Building Bazley's bound for ¹A₁, ³B₂ and ¹B₂ in Li₂He⁶⁺ (equilateral triangle, R = 0.6 bohr)

Two electrons move in the continuum around fixed nuclei: Li(1), Li(2) and He form an equilateral triangle of side R, where R = 0.6. In atomic units Ĥ = h₁ + h₂ + 1/r₁₂, with h = −∇²/2 − 3/r_Li(1) − 3/r_Li(2) − 2/r_He. Energies omit the nuclear repulsion, 2·6/0.6 + 9/0.6 = 35. The point group is C2v, with Li(1) at (0, 0.30, −0.13), Li(2) at (0, −0.30, −0.13) and He at (0, 0, 0.39). In each of the sectors ¹A₁ (totally symmetric), ³B₂ (transforming like y) and ¹B₂, the levels are E₀ ≤ E₁ ≤ …, with each multiplet counted once. Which configurations carry the lower bound on E₀?

Bounds are rounded outwards (lower ones down, upper ones up). Gaps and percentages come from the printed numbers.

The states of h below −1.5 are counted by the eigenvalues above 1 of its Birman–Schwinger kernel. Expanding that in 1950 Sturmians, with a bound on the rest, shows that eigenvalue number 31 is at most 0.944, so there are only 30: 13×a₁ + 7×b₂ + 7×b₁ + 3×a₂. Gaussian orbitals |i⟩ approximate those, and 4×a₁ + 2×b₂ + a₂ + 2×b₁ more, marked °, allow for correlation. Bounds on their residuals prove h ≥ Σ eᵢ|i⟩⟨i| − 1.5(1 − P), where P projects on all 39. These are the main ones used below, with their radius about the centre of charge, their mean inverse distance from each kind of centre (which shows where they sit) and their e:

orbital | √⟨r²⟩ | ⟨1/r_Li(1)⟩ | ⟨1/r_He⟩ | e
1a₁ | 0.467 | 2.68 | 2.12 | −14.180
1b₂ | 0.665 | 2.37 | 1.47 | −8.673
2a₁ | 0.747 | 1.57 | 2.33 | −7.633
3a₁ | 1.2 | 1.09 | 0.99 | −5.138
2b₂ | 1.4 | 0.98 | 0.94 | −3.807
3b₂ | 1.6 | 0.88 | 0.76 | −3.526
7a₁ | 2.4 | 0.59 | 0.55 | −2.624
4b₂ | 2.8 | 0.53 | 0.52 | −2.100
7b₂ | 3.0 | 0.49 | 0.44 | −1.973
13a₁ | 4.0 | 0.36 | 0.35 | −1.587
14a₁° | 1.4 | 1.76 | 1.93 | −0.670
9b₂° | 1.4 | 2.48 | 1.28 | −0.271
17a₁° | 1.7 | 1.81 | 1.31 | 0.171

Without repulsion a configuration has its bare energy, the sum of its e. A state with an electron outside P is only known to lie above −14.180 − 1.5 = −15.680, a ceiling on every bound from these orbitals. Bazley's projection restores part of the repulsion: by Cauchy–Schwarz, 1/r₁₂ is at least the operator that is (Q r₁₂ Q)⁻¹ on a set Q of configurations and 0 elsewhere, so that replacement lowers every level. A bound is set either by an eigenvalue of the matrix inside Q or by something left outside. Q starts from the lowest configuration. Each later step adds the lowest one outside if that holds the bound down, and otherwise the one that gains most at that step. The first few give a certificate: with their bare energies D on a diagonal and a rounded matrix M ≥ Q r₁₂ Q, completing squares in D + M⁻¹ − x leaves as many negative ones as there are eigenvalues below x. That is done with the exact M⁻¹ and shown rounded, without terms under 0.0005, and rounding M and x can leave it a little below the table's row for the same configurations. The conclusions use each table's last row, and not these short certificates.

¹A₁ has 17·18/2 (a₁⊗a₁) + 9·10/2 (b₂⊗b₂) + 9·10/2 (b₁⊗b₁) + 4·5/2 (a₂⊗a₂) = 253 configurations. From above, 256 correlated Gaussians give −26.2833, which leaves 2.0767 to recover from bare (1a₁)².

added to Q | its bare energy | bound set by | E₀ ≥ | recovered
(1a₁)² | −14.180 − 14.180 = −28.360 | Q's matrix | −26.697 | 80.1%
1a₁ 3a₁ | −14.180 − 5.138 = −19.318 | Q's matrix | −26.647 | 82.5%
(1b₂)² | −8.673 − 8.673 = −17.346 | Q's matrix | −26.609 | 84.3%
1a₁ 17a₁° | −14.180 + 0.171 = −14.009 | Q's matrix | −26.584 | 85.5%
1a₁ 7a₁ | −14.180 − 2.624 = −16.804 | Q's matrix | −26.563 | 86.5%
1a₁ 13a₁ | −14.180 − 1.587 = −15.767 | Q's matrix | −26.539 | 87.7%
(2a₁)² | −7.633 − 7.633 = −15.266 | Q's matrix | −26.525 | 88.4%
all 253 |  | Q's matrix | −26.403 | 94.2%

For the first three, with x = −26.612:

rows of M | rows of M⁻¹, to four decimals | diagonal of D + M⁻¹ − x
0.602  −0.155  −0.119 | 1.7594  0.2066  0.2278 | 0.0114
−0.155  1.225  0.086 | 0.2066  0.8465  −0.0573 | 8.1405
−0.119  0.086  0.841 | 0.2278  −0.0573  1.2272 | 10.4932

The quadratic form is about 10.493(v₃ + 0.022v₁ − 0.005v₂)² + 8.140(v₂ + 0.026v₁)² + 0.0011v₁². Outside Q nothing is below 1a₁ 2a₁ at −21.813, so E₀ ≥ −26.612, against the table's −26.609.

³B₂ has 17·9 (a₁⊗b₂) + 9·4 (b₁⊗a₂) = 189 configurations. From above, 256 correlated Gaussians give −21.5299, which leaves 1.3231 to recover from bare 1a₁ 1b₂.

added to Q | its bare energy | bound set by | E₀ ≥ | recovered
1a₁ 1b₂ | −14.180 − 8.673 = −22.853 | Q's matrix | −21.689 | 88.0%
1b₂ 3a₁ | −8.673 − 5.138 = −13.811 | Q's matrix | −21.667 | 89.6%
1a₁ 9b₂° | −14.180 − 0.271 = −14.451 | Q's matrix | −21.659 | 90.2%
1a₁ 3b₂ | −14.180 − 3.526 = −17.706 | Q's matrix | −21.648 | 91.1%
1a₁ 2b₂ | −14.180 − 3.807 = −17.987 | Q's matrix | −21.640 | 91.7%
1b₂ 17a₁° | −8.673 + 0.171 = −8.502 | Q's matrix | −21.633 | 92.2%
1b₂ 7a₁ | −8.673 − 2.624 = −11.297 | Q's matrix | −21.626 | 92.7%
all 189 |  | Q's matrix | −21.557 | 98.0%

For the first three, with x = −21.66:

rows of M | rows of M⁻¹, to four decimals | diagonal of D + M⁻¹ − x
0.859  −0.152  −0.086 | 1.1967  0.1329  0.0900 | 0.0037
−0.152  1.353  0.023 | 0.1329  0.7541  −0.0053 | 8.6031
−0.086  0.023  1.110 | 0.0900  −0.0053  0.9080 | 8.1170

The quadratic form is about 8.603(v₂ + 0.015v₁ − 0.001v₃)² + 8.117(v₃ + 0.011v₁)² + 0.0006v₁². Outside Q nothing is below 1a₁ 2b₂ at −17.987, so E₀ ≥ −21.66, against the table's −21.659.

¹B₂ has 17·9 (a₁⊗b₂) + 9·4 (b₁⊗a₂) = 189 configurations. From above, 256 correlated Gaussians give −20.8049, which leaves 2.0481 to recover from bare 1a₁ 1b₂.

added to Q | its bare energy | bound set by | E₀ ≥ | recovered
1a₁ 1b₂ | −14.180 − 8.673 = −22.853 | Q's matrix | −21.243 | 78.6%
1a₁ 9b₂° | −14.180 − 0.271 = −14.451 | Q's matrix | −21.213 | 80.1%
1a₁ 3b₂ | −14.180 − 3.526 = −17.706 | Q's matrix | −21.173 | 82.0%
1a₁ 2b₂ | −14.180 − 3.807 = −17.987 | Q's matrix | −21.145 | 83.4%
1a₁ 7b₂ | −14.180 − 1.973 = −16.153 | Q's matrix | −21.119 | 84.7%
1a₁ 4b₂ | −14.180 − 2.100 = −16.280 | Q's matrix | −21.106 | 85.3%
1b₂ 14a₁° | −8.673 − 0.670 = −9.343 | Q's matrix | −21.096 | 85.8%
all 189 |  | Q's matrix | −20.953 | 92.8%

For the first three, with x = −21.177:

rows of M | rows of M⁻¹, to four decimals | diagonal of D + M⁻¹ − x
0.622  −0.118  −0.140 | 1.6909  0.2190  0.1851 | 0.0149
−0.118  1.092  −0.214 | 0.2190  0.9699  0.1555 | 7.6959
−0.140  −0.214  1.532 | 0.1851  0.1555  0.6914 | 4.1624

The quadratic form is about 7.696(v₂ + 0.028v₁ + 0.020v₃)² + 4.159(v₃ + 0.043v₁)² + 0.0008v₁². Outside Q nothing is below 1a₁ 2b₂ at −17.987, so E₀ ≥ −21.177, against the table's −21.173.

Taking out of the full Q every configuration with an orbital of one symmetry lowers the bounds by:

orbitals | ¹A₁ | ³B₂ | ¹B₂
a₁ | 1.957 (to bare (1a₁)²) | 1.296 (to bare 1a₁ 1b₂) | 1.900 (to bare 1a₁ 1b₂)
b₂ | 0.083 | 1.296 (to bare 1a₁ 1b₂) | 1.900 (to bare 1a₁ 1b₂)
b₁ | 0.030 | 0.007 | 0.024
a₂ | 0.003 | 0.007 | 0.024

The full bounds took 46 s. In the vector that attains each (uncertified), the slack comes from the projected repulsion and from replacing h by e. Those two parts reach from the unrounded bound up to that vector's own true energy, and so need not add up to the gap to the Gaussians' upper bound. That gap is also given relative to the ionization energy (the ion's ground energy, from a separate trial function, less this level's upper bound: −14.177 + 26.283 = 12.106 for ¹A₁, −14.177 + 21.529 = 7.352 for ³B₂, −14.177 + 20.804 = 6.627 for ¹B₂).

sector | leading weights | true − projected repulsion | ⟨h₁ + h₂⟩ − bare | gap
¹A₁ | (1a₁)² 0.995, 1a₁ 3a₁ 0.0018, (1b₂)² 0.00099 | 2.0249 − 1.9042 = 0.1207 | 0.0090 | 0.1197 (0.99%)
³B₂ | 1a₁ 1b₂ 0.997, 1a₁ 2b₂ 0.00068, 1a₁ 3b₂ 0.00063 | 1.2950 − 1.2743 = 0.0207 | 0.0085 | 0.0271 (0.37%)
¹B₂ | 1a₁ 1b₂ 0.987, 1a₁ 2b₂ 0.0039, 1a₁ 3b₂ 0.0037 | 1.9602 − 1.8142 = 0.1460 | 0.0209 | 0.1481 (2.2%)